Sturmian bounds for H₉⁸⁺ as a piece of the square lattice

Nuclei 1–9, each of charge 1, are fixed in the xy plane at (0,0), (0,1), (1,1), (1,2), (2,2), (3,2), (3,3), (4,3) and (4,4), in units of 0.6. An electron in ℝ³, at distances r₁, …, r₉ from them, has H = −½Δ − 1/r₁ − … − 1/r₉ in atomic units. We enclose its ground energy E.

Bounds are rounded outwards (lower ones down, upper ones up), and the ratios Mv/v up for E's lower bound and down for its upper one. Gaps and percentages of −E come from the printed bounds.

The point group C₂h makes the sites within {1,9}, {2,8}, {3,7} and {4,6} equivalent. The table gives the distances Rᵢⱼ, the potential of the other charges Zⱼ, and ⟨H⟩ (rounded up) in each nucleus's own 1s orbital. Distances, overlaps and matrices are shown rounded, but used unrounded.
site | to 1,9 | to 2,8 | to 3,7 | to 4,6 | to 5 | Σ Zⱼ/Rᵢⱼ | 1s energy
1 | 3.39 | 0.6, 3 | 0.849, 2.55 | 1.34, 2.16 | 1.70 | 5.66 | −4.75
2 | 0.6, 3 | 2.68 | 0.6, 2.16 | 0.849, 1.90 | 1.34 | 6.95 | −5.26
3 | 0.849, 2.55 | 0.6, 2.16 | 1.70 | 0.6, 1.34 | 0.849 | 7.88 | −5.77
4 | 1.34, 2.16 | 0.849, 1.90 | 0.6, 1.34 | 1.2 | 0.6 | 7.83 | −5.86
5 | 1.70 (×2) | 1.34 (×2) | 0.849 (×2) | 0.6 (×2) | – | 8.36 | −6.10
Site 5 gives E ≤ −6.10, and merging all 9 units of charge gives E ≥ −40.5.

In the inner product of −½Δ + k²/2, k/rᵢ = Σₙ Pᵢₙ/n, where Pᵢₙ projects on the n² Sturmians of shell n about site i (hydrogen orbitals, all with exponent k). So H ≥ −k²/2 exactly when K = Σ ZᵢPᵢₙ/n is at most k (Birman–Schwinger). Past shell N, replacing 1/n by 1/(N+1) raises K and gives a lower bound on E, while replacing it by 0 gives an upper bound. As Σₙ Pᵢₙ = 1, either leaves a finite matrix.

For N = 1, K ≤ 4.5 + ½Σ ZᵢPᵢ₁, and that sum's nonzero eigenvalues are those of Mᵢⱼ = S(Rᵢⱼ)Zⱼ, with the overlap S(R) = (1+kR)e^(−kR). For a positive v, the top one lies between the least and greatest (Mv)ᵢ/vᵢ (Collatz–Wielandt). At k = 5.3, S(0.6) = 0.174, S(0.849) = 0.061, S(1.2) = 0.013, S(1.34) = 0.0066, S(1.70) = 0.0012 and the rest are under 0.0005. Here are M, with its columns summed over equivalent sites, and a v:
M | 1,9 | 2,8 | 3,7 | 4,6 | 5 | v | Mv/v
1 | 1.000 | 0.174 | 0.061 | 0.007 | 0.001 | 1 | 1.244
2 | 0.174 | 1.000 | 0.174 | 0.062 | 0.007 | 1 | 1.417
3 | 0.061 | 0.174 | 1.001 | 0.180 | 0.061 | 1 | 1.479
4 | 0.007 | 0.062 | 0.180 | 1.013 | 0.174 | 1 | 1.436
5 | 0.002 | 0.013 | 0.122 | 0.348 | 1 | 1 | 1.486
So K ≤ 4.5 + 1.486/2 ≤ 5.3, and E ≥ −14.045.
For the upper bound, K ≥ Σ ZᵢPᵢ₁. At k = 2.7, S(0.6) = 0.518, S(0.849) = 0.333, S(1.2) = 0.166, S(1.34) = 0.124, S(1.70) = 0.057, S(1.90) = 0.036, S(2.16) = 0.020, S(2.55) = 0.0082, S(2.68) = 0.0059, S(3) = 0.0028 and S(3.39) = 0.0011. Here are M, with its columns summed over equivalent sites, and a v:
M | 1,9 | 2,8 | 3,7 | 4,6 | 5 | v | Mv/v
1 | 1.001 | 0.521 | 0.341 | 0.143 | 0.057 | 13 | 2.709
2 | 0.521 | 1.006 | 0.538 | 0.369 | 0.124 | 18 | 2.748
3 | 0.341 | 0.538 | 1.057 | 0.642 | 0.333 | 23 | 2.731
4 | 0.143 | 0.369 | 0.642 | 1.166 | 0.518 | 24 | 2.719
5 | 0.114 | 0.247 | 0.666 | 1.037 | 1 | 27 | 2.708
So K reaches 2.708 ≥ 2.7, and E ≤ −3.645.

More shells, with k tuned, give these bounds in interval arithmetic. Only functions invariant under C₂h are needed, as the ground state is positive.
N | functions | tail 9/(N+1) | lower | upper | gap/(−E) | time
1 | 5 | 9/2 | −13.7 | −3.6 | 126% | 20 ms
2 | 18 | 3 | −9.49 | −5.42 | 51% | 10 ms
3 | 46 | 9/4 | −8.49 | −6.61 | 24% | 20 ms
4 | 90 | 9/5 | −8.18 | −7.32 | 11% | 30 ms
6 | 252 | 9/7 | −8.04 | −7.87 | 2.1% | 70 ms
8 | 540 | 1 | −8.014 | −7.969 | 0.56% | 0.3 s
12 | 1638 | 9/13 | −8.0062 | −7.9975 | 0.11% | 3.2 s
From N = 8 to 12 the gap falls like N^−4.1. The upper bound passes site 5's −6.10 by N = 3. An uncertified Ritz calculation in 387 Gaussians gives −8.0031.

A cut only misprices the weight beyond it. Here, uncertified, are the N = 12 trial state's weights ⟨Pᵢₙ⟩ in percent, the Gaussians' ⟨1/rᵢ⟩ = −∂E/∂Zᵢ, and the same derivative of the N = 2 lower bound.
site | n=1 | 2 | 3 | 4 | 5 | 6 | n>6 | ⟨1/rᵢ⟩ | at N=2
1 | 1.8 | 8.2 | 18.2 | 23.7 | 20.8 | 13.3 | 14.0 | 0.657 | 1.23
2 | 6.9 | 17.7 | 24.4 | 21.8 | 14.5 | 7.7 | 7.0 | 0.870 | 1.44
3 | 21.0 | 29.6 | 24.6 | 14.0 | 6.4 | 2.3 | 2.1 | 1.25 | 1.72
4 | 27.7 | 36.3 | 21.0 | 9.9 | 3.0 | 1.0 | 1.1 | 1.42 | 1.77
5 | 43.9 | 36.0 | 16.1 | 2.2 | 1.3 | <0.1 | 0.5 | 1.72 | 1.94
So ⟨−½Δ⟩ ≈ −8.003 + 2×0.657 + 2×0.870 + 2×1.25 + 2×1.42 + 1.72 ≈ 2.1. Cutting only some sites from 8 shells to 2 drops the lower bound from −8.014 to −8.560 for {1,9} (6.8% of −E), −8.369 for {2,8} (4.4%), −8.178 for {3,7} (2.1%), −8.112 for {4,6} (1.2%) and −8.029 for {5} (0.19%).

Multiplying every length by t, at N = 8, with the nuclear repulsion U ≥ 32.50/t:
t | E | gap/(−E) | E + U at least
0.25 | [−19.578, −19.558] | 0.10% | 110
0.5 | [−12.968, −12.942] | 0.20% | 52.0
0.75 | [−9.854, −9.820] | 0.35% | 33.4
1 | [−8.014, −7.969] | 0.56% | 24.4
1.25 | [−6.789, −6.731] | 0.86% | 19.2
1.5 | [−5.910, −5.836] | 1.3% | 15.7
2 | [−4.74, −4.61] | 2.8% | 11.5
E rises with t (Lieb–Simon), so each row's lower bound holds out to the next, starting from −40.5 at t = 0. That keeps E + U above hydrogen's −0.5 for all t ≤ 2.